Sharing out the kinetic energy in H₇⁶⁺ as a centred trigonal prism

Nucleus 1 (charge 1) is at (0,0,0); nuclei 2–4 (charge 1) are at height z = 1.2, 1.2 from the z axis, at azimuths 0°, 120° and 240°; nuclei 5–7 (charge 1) are at height z = −1.2, 1.2 from the z axis, at azimuths 0°, 120° and 240°. They are held fixed. An electron in ℝ³, at distances r₁, …, r₇ from them, has H = −½Δ − 1/r₁ − … − 1/r₇ in atomic units. How well do fragments of fewer than 7 nuclei bound its ground energy E from below?

Bounds are rounded outwards (lower ones down, upper ones up). Gaps, and the percentages of them closed, come from the printed bounds.

The point group D₃h makes the sites within {2–7} equivalent. The distances are
site | to 1 | to 2 | to 3 | to 4 | to 5 | to 6 | to 7
1 | 0 | 1.70 | 1.70 | 1.70 | 1.70 | 1.70 | 1.70
2 | 1.70 | 0 | 2.08 | 2.08 | 2.4 | 3.17 | 3.17

If H is an average of Hamiltonians with charges on fewer sites, E is at least the average of their ground energies, since H's ground state is a trial state for each of these fragments. If each fragment's weight is shared among its images under D₃h, it's enough to match the total charges 1 on {1} and 6 on {2–7}. Single atoms do best with charge 7 each and the weights 1/7 and 6/7, which gives E ≥ −24.5. For more sites, a search with linear programs picks weights, and charges in steps of 0.5. Pairs are certified in spheroidal coordinates, larger fragments by Birman–Schwinger.

With nearest-neighbour pairs:
−½Δ − 1/r₁ − 6/r₂ (sites 1.70 apart) ≥ −18.59, weight 1
Its images average to H, so E ≥ −18.59.

With all pairs:
−½Δ − 3.5/r₁ − 3.5/r₂ (sites 1.70 apart) ≥ −8.35, weight 2/7
−½Δ − 3.5/r₂ − 3.5/r₆ (sites 3.17 apart) ≥ −7.24, weight 5/7
The charges add up: (2/7)(3.5) = 1 on {1}; (2/7)(3.5) + (5/7)(7) = 6 on {2–7}. So E ≥ −(2/7)(8.35) − (5/7)(7.24) ≥ −7.56.

With triples:
−½Δ − 2/r₁ − 2.5/r₂ − 2.5/r₆ (sites 1.70, 1.70, 3.17 apart) ≥ −5.36, weight 1/2
−½Δ − 2/r₂ − 2/r₃ − 2/r₇ (sites 2.08, 3.17, 3.17 apart) ≥ −3.79, weight 1/6
−½Δ − 2.5/r₂ − 2.5/r₃ − 2.5/r₇ ≥ −5.29, weight 1/3
The charges add up: (1/2)(2) = 1 on {1}; (1/2)(5) + (1/6)(6) + (1/3)(7.5) = 6 on {2–7}. So E ≥ −(1/2)(5.36) − (1/6)(3.79) − (1/3)(5.29) ≥ −5.08.

With quadruples:
−½Δ − 1.5/r₁ − 2/r₂ − 2/r₃ − 2/r₇ (sites 1.70, 1.70, 1.70, 2.08, 3.17, 3.17 apart) ≥ −4.98, weight 2/3
−½Δ − 1.5/r₂ − 1.5/r₃ − 1.5/r₅ − 1.5/r₇ (sites 2.08, 2.4, 3.17, 3.17, 3.17, 2.08 apart) ≥ −3.23, weight 1/3
The charges add up: (2/3)(1.5) = 1 on {1}; (2/3)(6) + (1/3)(6) = 6 on {2–7}. So E ≥ −(2/3)(4.98) − (1/3)(3.23) ≥ −4.40.

All 7 nuclei together, with 17 Sturmian shells each, give −3.9468 ≤ E ≤ −3.9452 in 3.1 s. Gaps are measured from −3.9452.
fragments | site sets tried | lower | gap/(−E) | previous gap closed | added time
atoms | 2 | −24.5 | 521% | – | –
nearest-neighbour pairs | 1 | −18.59 | 371% | 29% | 0.3 s
all pairs | 4 | −7.56 | 92% | 75% | 0.3 s
triples | 6 | −5.08 | 29% | 69% | 13 s
quadruples | 6 | −4.40 | 12% | 60% | 13 s

By weight, the chosen pairs are 2.75 apart, against 2.33 over all 21 pairs. Searching again without one pair and its equivalents takes −7.56 to −8.96 for {1,2} and −7.83 for {2,6}. The pair bound lets each fragment choose its own state, with these uncertified moments:
state | ⟨−½Δ⟩ | ⟨1/r⟩ at 1 | ⟨1/r⟩ at 2–7
{1,2}, charges 3.5, 3.5 | 5.61 | 1.99 | 1.99
{2,6}, charges 3.5, 3.5 | 6.11 | – | 1.91
all 7 | 0.83 | 1.22 | 0.593
On average they pay 5.97 of kinetic energy for 13.5 of attraction, where the real state pays 0.83 for 4.8.

The nuclei repel by at least 9.562, so the −7.56 from all pairs, unlike the atoms' bound, puts this geometry above −0.5, the energy of hydrogen and 6 distant bare nuclei.